Symmetry sectors of spinless fermions on a graph of six sites and twelve bonds

The bonds ⟨ij⟩ are 1–2, 1–3, 1–4, 2–3, 2–4, 2–5, 2–6, 3–4, 3–5, 3–6, 4–5, 4–6. N fermions have H = Σ [V nᵢnⱼ − t(cᵢ†cⱼ + cⱼ†cᵢ)]. Enclose the lowest eigenvalue E₀, and find its symmetry, for
  (a) N = 2; t = 1 on 2–3, 2–4, 3–4 and 2 elsewhere; V = 4 on 2–3, 2–4, 3–4 and −4 elsewhere
  (b) N = 2; t = −1; V = 6 on 2–3, 2–4, 3–4 and 2 elsewhere
  (c) N = 2; t = −1; V = 6

The distance from E₀ to the levels of any other sector is rounded down.

(a) Label each site by its occupation, and order the creation operators by site. A symmetry relabels them, and reordering gives a sign. Split the 15 states by their signs under the site swap (1 5)(2 3) and the site swap (1 5). In a sector, the amplitudes of a few configurations fix the rest, and each row below gives Hψ at one of them.

Sector (+ +), on 110000, 100100, 100001, 010100, 010001, 000101: [[−5, −1, −2, 2, 0, 0], [−2, −4, −2, −4, 0, 0], [−4, −2, 0, 0, −4, −2], [4, −4, 0, 3, −2, 2], [0, 0, −4, −2, −5, −1], [0, 0, −4, 4, −2, −4]]. Its characteristic polynomial is x⁶ + 15x⁵ − 9x⁴ − 891x³ − 2268x² + 9720x + 29160 = (x + 3)(x + 6)(x² − 45)(x² + 6x − 36). The factor x² + 6x − 36 first vanishes at −3 − 3√5 ≈ −9.71 and x² − 45 first vanishes at −3√5 ≈ −6.71. The lowest root is −3 − 3√5 ≈ −9.7082.

Sector (+ −), on 110000: one level, −3.

Sector (− +), on 110000, 011000, 010100, 010001: [[−3, 2, 2, 0], [8, 4, −2, −4], [4, −1, 5, −2], [0, −2, −2, −3]]. Its polynomial is x⁴ − 3x³ − 63x² + 135x + 810 = (x − 6)(x + 3)(x² − 45). The lowest root is −3√5 ≈ −6.7082.

Sector (− −), on 110000, 100100, 100010, 100001: [[−5, −1, −2, −2], [−2, −4, −2, −2], [−8, −4, 0, 0], [−4, −2, 0, 0]]. Its polynomial is x⁴ + 9x³ − 18x² − 108x = x(x + 3)(x² + 6x − 36). The lowest root is −3 − 3√5 ≈ −9.7082.

So E₀ = −3 − 3√5 ≈ −9.7082, in sectors (+ +) and (− −). Every level of the other sectors is at least 3.00 higher.

(b) Split the 15 states by their signs under the site swap (1 5)(2 3) and the site swap (1 5).

Sector (+ +), on 110000, 100100, 100001, 010100, 010001, 000101: [[3, 1, 1, −1, 0, 0], [2, 2, 1, 2, 0, 0], [2, 1, 0, 0, 2, 1], [−2, 2, 0, 7, 1, −1], [0, 0, 2, 1, 3, 1], [0, 0, 2, −2, 2, 2]]. Its polynomial is x⁶ − 17x⁵ + 85x⁴ − 73x³ − 298x² + 230x + 72 = (x − 4)(x − 1)(x² − 4x − 9)(x² − 8x − 2). The factor x² − 4x − 9 first vanishes at 2 − √13 ≈ −1.61 and x² − 8x − 2 first vanishes at 4 − 3√2 ≈ −0.24. The lowest root is 2 − √13 ≈ −1.6056.

Sector (+ −), on 110000: one level, 1.

Sector (− +), on 110000, 011000, 010100, 010001: [[1, −1, −1, 0], [−4, 6, 2, 2], [−2, 1, 5, 1], [0, 1, 1, 1]]. Its polynomial is x⁴ − 13x³ + 42x² − 22x − 8 = (x − 4)(x − 1)(x² − 8x − 2). The lowest root is 4 − 3√2 ≈ −0.2426.

Sector (− −), on 110000, 100100, 100010, 100001: [[3, 1, 1, 1], [2, 2, 1, 1], [4, 2, 0, 0], [2, 1, 0, 0]]. Its polynomial is x⁴ − 5x³ − 5x² + 9x = x(x − 1)(x² − 4x − 9). The lowest root is 2 − √13 ≈ −1.6056.

So E₀ = 2 − √13 ≈ −1.6056, in sectors (+ +) and (− −). Every level of the other sectors is at least 1.36 higher.

(c) Split the 15 states by their signs under the site swap (1 5)(2 3) and the site swap (1 5).

Sector (+ +), on 110000, 100100, 100001, 010100, 010001, 000101: [[7, 1, 1, −1, 0, 0], [2, 6, 1, 2, 0, 0], [2, 1, 0, 0, 2, 1], [−2, 2, 0, 7, 1, −1], [0, 0, 2, 1, 7, 1], [0, 0, 2, −2, 2, 6]]. Its polynomial is x⁶ − 33x⁵ + 413x⁴ − 2369x³ + 5586x² − 958x − 9360 = (x − 9)(x − 8)(x − 5)(x + 1)(x² − 12x + 26). The factor x² − 12x + 26 first vanishes at 6 − √10 ≈ 2.84. The lowest root is −1.

Sector (+ −), on 110000: one level, 5.

Sector (− +), on 110000, 011000, 010100, 010001: [[5, −1, −1, 0], [−4, 6, 2, 2], [−2, 1, 5, 1], [0, 1, 1, 5]]. Its polynomial is x⁴ − 21x³ + 154x² − 474x + 520 = (x − 5)(x − 4)(x² − 12x + 26). The lowest root is 6 − √10 ≈ 2.8377.

Sector (− −), on 110000, 100100, 100010, 100001: [[7, 1, 1, 1], [2, 6, 1, 1], [4, 2, 0, 0], [2, 1, 0, 0]]. Its polynomial is x⁴ − 13x³ + 31x² + 45x = x(x − 9)(x − 5)(x + 1). The lowest root is −1.

So E₀ = −1, in sectors (+ +) and (− −). Every level of the other sectors is at least 3.83 higher.